When does the well e^(−r) − e^(−4r)/2 first bind in the s wave? Pointwise and averaged bounds

Take H = −∇² − g v(r) (ħ = 1, mass ½) in the continuum in three dimensions, with v(r) = e^(−r) − e^(−4r)/2. Bound states with ℓ = 0 appear at g = g₁, g₂, …. Write the radial function at zero energy as f/r, and bound g₁ by iterating from f₀ = 1. Compare the start 1 − e^(−r), and the case of v multiplied by e^(−r).

Bounds are rounded outwards (lower ones down, upper ones up), and Temple's parameter ρ is rounded down. Errors and gaps come from the printed numbers.

Let h = Gf be the bounded solution of −h″ = v f with h(0) = 0. G has a positive kernel and eigenvalues 1/gⱼ, so g₁ lies between the extremes of f/Gf for any positive f (Collatz–Wielandt). Put fₙ₊₁ = Gfₙ.

v f₀ = e^(−r) − e^(−4r)/2
f₁ = 31/32 − e^(−r) + e^(−4r)/32
f₀/f₁ has its minimum 1/(31/32) = 32/31 ≈ 1.0323 at r = ∞, and diverges at r = 0. Indeed f₀ − (32/31)f₁ = z(32 − z³)/31 ≥ 0, with z = e^(−r).
v f₁ = 31e^(−r)/32 − e^(−2r) − 31e^(−4r)/64 + 17e^(−5r)/32 − e^(−8r)/64
f₂ = 72651/102400 − 31e^(−r)/32 + e^(−2r)/4 + 31e^(−4r)/1024 − 17e^(−5r)/800 + e^(−8r)/4096
f₁/f₂ has its minimum (31/32)/(72651/102400) = 99200/72651 ≈ 1.3654 at r = ∞, and has its maximum, from the slopes, (7/8)/(1157/2560) = 2240/1157 ≈ 1.9360 at r = 0. Indeed f₁ − (99200/72651)f₂ = z(1 − z)(750368 − 43232z − 43232z² − 66681z³ + 775z⁴ + 775z⁵ + 775z⁶)/2324832 ≥ 0, with z = e^(−r).
v f₂ = 72651e^(−r)/102400 − 31e^(−2r)/32 + e^(−3r)/4 − 72651e^(−4r)/204800 + 527e^(−5r)/1024 − 117e^(−6r)/800 − 31e^(−8r)/2048 + 1113e^(−9r)/102400 − e^(−12r)/8192
f₃ = 43292047/88473600 − 72651e^(−r)/102400 + 31e^(−2r)/128 − e^(−3r)/36 + 72651e^(−4r)/3276800 − 527e^(−5r)/25600 + 13e^(−6r)/3200 + 31e^(−8r)/131072 − 371e^(−9r)/2764800 + e^(−12r)/1179648
f₂/f₃ has its minimum (72651/102400)/(43292047/88473600) = 62770464/43292047 ≈ 1.4499 at r = ∞, and has its maximum, from the slopes, (1157/2560)/(36571/122880) = 55536/36571 ≈ 1.5186 at r = 0. Then f₄ is found in the same way, but not written out.

G is symmetric, so aᵢ₊ⱼ = ∫₀^∞ v fᵢ fⱼ dr depends only on i + j, and each aₖ/aₖ₊₁ is a Rayleigh quotient above g₁.
a₀ = 1 − 1/8 = 7/8 = 0.875
a₁ = 31/32 − 1/2 − 31/256 + 17/160 − 1/512 = 1157/2560 ≈ 0.4519531, a₀/a₁ = 2240/1157 ≈ 1.936041
a₂ = 36571/122880 ≈ 0.2976156, a₁/a₂ = 55536/36571 ≈ 1.518580
a₃ ≈ 0.2010967, a₂/a₃ ≈ 1.479962
a₄ ≈ 0.1364323, a₃/a₄ ≈ 1.473967

Temple's inequality needs a number ρ ≤ g₂. Here Tr G = ∫ r v dr = 31/32 = 0.96875, so g₁ ≤ a₁/a₂ ≤ 1.519 gives g₂ ≥ 1/(31/32 − 1/1.519) ≥ 3.22. With ρ = 3.22, g₁ ≥ (ρaₖ₊₁ − aₖ)/(ρaₖ₊₂ − aₖ₊₁) if the numerator is positive, and k = 0 gives about 0.580289/0.506369. The row for fₙ gives the extremes of fₙ₋₁/fₙ, and then Temple's lower and Rayleigh's upper bound from the unrounded moments up to a₂ₙ, each pair with its relative gap.

iterate | least ratio | greatest | gap/g₁ | Temple | Rayleigh | gap/g₁
f₁ | 1.03 | none | open | 1.14 | 1.519 | 26%
f₂ | 1.36 | 1.94 | 39% | 1.4689 | 1.4740 | 0.35%
f₃ | 1.449 | 1.519 | 4.8% | 1.47258 | 1.472739 | 0.011%
f₄ | 1.4682 | 1.4800 | 0.80% | 1.4726926 | 1.4726980 | 0.00037%

A validated node count gives 1.47269652 < g₁ < 1.47269653, and g₂ ≈ 8.011. Measured from the middle of that interval, the last step divided the least ratio's error by 5.3 and Rayleigh's by 29. Knowing g₂ ≥ 8.01 would raise Temple's bound at f₂ to 1.472615, and cut its error from 0.26% to 0.0055%.

Starting instead from f₀ = 1 − e^(−r):
v f₀ = e^(−r) − e^(−2r) − e^(−4r)/2 + e^(−5r)/2
f₁ = 591/800 − e^(−r) + e^(−2r)/4 + e^(−4r)/32 − e^(−5r)/50
f₀/f₁ has its minimum 1/(591/800) = 800/591 ≈ 1.3536 at r = ∞, and has its maximum, from the slopes, 1/(19/40) = 40/19 ≈ 2.1053 at r = 0. Indeed f₀ − (800/591)f₁ = z(1 − z)(209 + 9z + 9z² − 16z³)/591 ≥ 0, with z = e^(−r).
v f₁ = 591e^(−r)/800 − e^(−2r) + e^(−3r)/4 − 591e^(−4r)/1600 + 17e^(−5r)/32 − 29e^(−6r)/200 − e^(−8r)/64 + e^(−9r)/100
f₂ = 4234651/8294400 − 591e^(−r)/800 + e^(−2r)/4 − e^(−3r)/36 + 591e^(−4r)/25600 − 17e^(−5r)/800 + 29e^(−6r)/7200 + e^(−8r)/4096 − e^(−9r)/8100
f₁/f₂ has its minimum (591/800)/(4234651/8294400) = 6127488/4234651 ≈ 1.4470 at r = ∞, and has its maximum, from the slopes, (19/40)/(1433/4608) = 10944/7165 ≈ 1.5274 at r = 0. Indeed f₁ − (6127488/4234651)f₂ = z(1 − z)(233624608 − 144942792z − 8776392z² − 16077161z³ + 20335719z⁴ + 591591z⁵ + 591591z⁶ − 605184z⁷)/3387720800 ≥ 0, with z = e^(−r).
a₀ = 1 − 1 + 1/3 − 1/8 + 1/5 − 1/12 = 13/40 = 0.325
a₁ = 883907/4032000 ≈ 0.2192230, a₀/a₁ = 1310400/883907 ≈ 1.482509
a₂ ≈ 0.14868795, a₁/a₂ ≈ 1.474383
So a₁/a₂ gives g₁ ≤ 1.4744, an error of 0.12% instead of 3.1%, and f₁/f₂ lies between 1.446 and 1.528, a gap of 5.6% instead of 39%.

For v multiplied by e^(−r), from f₀ = 1:
v f₀ = e^(−2r) − e^(−5r)/2
f₁ = 23/100 − e^(−2r)/4 + e^(−5r)/50
f₀/f₁ has its minimum 1/(23/100) = 100/23 ≈ 4.3478 at r = ∞, and diverges at r = 0. Indeed f₀ − (100/23)f₁ = z²(25 − 2z³)/23 ≥ 0, with z = e^(−r).
v f₁ = 23e^(−2r)/100 − e^(−4r)/4 − 23e^(−5r)/200 + 29e^(−7r)/200 − e^(−10r)/100
f₂ = 78663/1960000 − 23e^(−2r)/400 + e^(−4r)/64 + 23e^(−5r)/5000 − 29e^(−7r)/9800 + e^(−10r)/10000
f₁/f₂ has its minimum (23/100)/(78663/1960000) = 450800/78663 ≈ 5.7308 at r = ∞, and has its maximum, from the slopes, (2/5)/(689/14000) = 5600/689 ≈ 8.1277 at r = 0. Indeed f₁ − (450800/78663)f₂ = z²(1 − z)(625525 + 625525z − 78850z² − 128892z³ − 128892z⁴ + 4508z⁵ + 4508z⁶ + 4508z⁷)/7866300 ≥ 0, with z = e^(−r).
a₀ = 1/2 − 1/10 = 2/5 = 0.4
a₁ = 23/200 − 1/16 − 23/1000 + 29/1400 − 1/1000 = 689/14000 ≈ 0.04921429, a₀/a₁ = 5600/689 ≈ 8.127721
a₂ = 339/43750 ≈ 0.007748571, a₁/a₂ = 17225/2712 ≈ 6.351401
a₃ ≈ 0.001250989, a₂/a₃ ≈ 6.193956
a₄ ≈ 0.0002027482, a₃/a₄ ≈ 6.170161
Tr G = 23/100 = 0.23 and g₁ ≤ a₁/a₂ ≤ 6.352 allow ρ = 13.7. Temple's quotient at f₂ is about 0.00938998/0.00152666, so the moments give 6.150 ≤ g₁ ≤ 6.1702, while f₁/f₂ lies between 5.73 and 8.13. These gaps are 0.33% and 39% of the node count's g₁ ≈ 6.165.